A particle in a convex hexagon

The vertices are A(0, 0), B(4, 0), C(7, 2), D(7, 5), E(3, 6) and F(0, 2). Bound the lowest eigenvalue λ of the continuum −∇² with hard walls.

Bounds are rounded outwards (lower ones down, upper ones up), and mean energies are rounded up. Gaps and errors come from the printed bounds.

Each side has a linear function d that vanishes on it, and a point's distance from it is d/|∇d|.

side | function | length | value at (4, 3) | length/distance
AB | d₁ = y | 4 | 3 | 4/3
BC | d₂ = 3y + 8 − 2x | √13 | 9 | 13/9
CD | d₃ = 7 − x | 3 | 3 | 1
DE | d₄ = 27 − x − 4y | √17 | 11 | 17/11
EF | d₅ = 4x + 6 − 3y | 5 | 13 | 25/13
FA | d₆ = x | 2 | 4 | 1/2

The area is S = 31, the perimeter P = 21.729, and the last column adds up to Q = 7.7463. As 19d₂ + 6d₄ + 11d₅ = 380, the inradius is R ≤ 380/(19√13 + 6√17 + 55) ≤ 2.564. With j = 2.4048255… the first zero of J₀, the classical inequalities for convex regions give:

name | inequality | bound
Hersch | λ ≥ (π/2R)² | 0.3753
Makai | λ ≥ (πP/4S)² | 0.3030
Faber–Krahn | λ ≥ πj²/S | 0.5860
Pólya–Szegő | λ ≤ j²Q/2S | 0.7226
Pólya | λ ≤ (πP/2S)² | 1.213

Next, |∇ψ|² = (1/10)(∂xψ + 3∂yψ)² + (1/10)(3∂xψ − ∂yψ)². The longest chords in these directions are 2×(1, 3) (between E and (1, 0)) and (28/15)×(3, −1) (between C and (7/5, 58/15)). On a chord t×v, the squared derivative along v costs at least π²/t², so λ ≥ π²(1/40 + 45/1568) ≥ 0.5299.

Barta's bound is the infimum of −∇²φ/φ for a positive φ. With φ = d₁^0.6 d₂^0.4 d₃^0.8 d₄^0.8 d₅^0.6 d₆^0.5 that ratio is

0.24/d₁² + 3.12/d₂² + 0.16/d₃² + 2.72/d₄² + 6/d₅² + 0.25/d₆² − 1.44/(d₁d₂) + 3.84/(d₁d₄) + 2.16/(d₁d₅) − 1.28/(d₂d₃) + 6.4/(d₂d₄) + 8.16/(d₂d₅) + 0.8/(d₂d₆) − 1.28/(d₃d₄) + 3.84/(d₃d₅) + 0.8/(d₃d₆) − 7.68/(d₄d₅) + 0.8/(d₄d₆) − 2.4/(d₅d₆).

Exact Bernstein coefficients on 12 triangles show it to be at least 0.427. At (4, 3.1), where d = (3.1, 9.3, 3, 10.6, 12.7, 4), it is 0.4290. This bound is below Faber–Krahn's.

Crouzeix–Raviart elements prove λ₂ ≥ 1.34, so Temple's bound is mean − variance/(1.34 − mean). The trial states are d₁d₂d₃d₄d₅d₆ times a polynomial. The mean energy and variance below belong to the polynomial that is best for Temple, and Rayleigh's upper bound has its own.

degree | terms | mean | variance | Temple | Rayleigh | gap/Rayleigh | time
0 | 1 | 0.6826 | 0.1288 | 0.4866 | 0.6826 | 29% | 8 ms
1 | 3 | 0.6983 | 0.132 | 0.4925 | 0.6730 | 27% | 9 ms
2 | 6 | 0.7120 | 0.1071 | 0.5414 | 0.6620 | 18% | 10 ms
4 | 15 | 0.7336 | 0.0886 | 0.5874 | 0.6575 | 11% | 20 ms
6 | 28 | 0.7417 | 0.0809 | 0.6064 | 0.6564 | 7.6% | 30 ms
8 | 45 | 0.74725 | 0.07734 | 0.6167 | 0.65591 | 6.0% | 50 ms

Lehmann–Goerisch with 716 quintic finite-element functions gives 0.6555419 ≤ λ ≤ 0.6555424. Measured from the latter, Temple's error at degree 8 is about 110 times Rayleigh's. At B, with 146.3°, ψ grows as r^1.23, but these polynomials as r².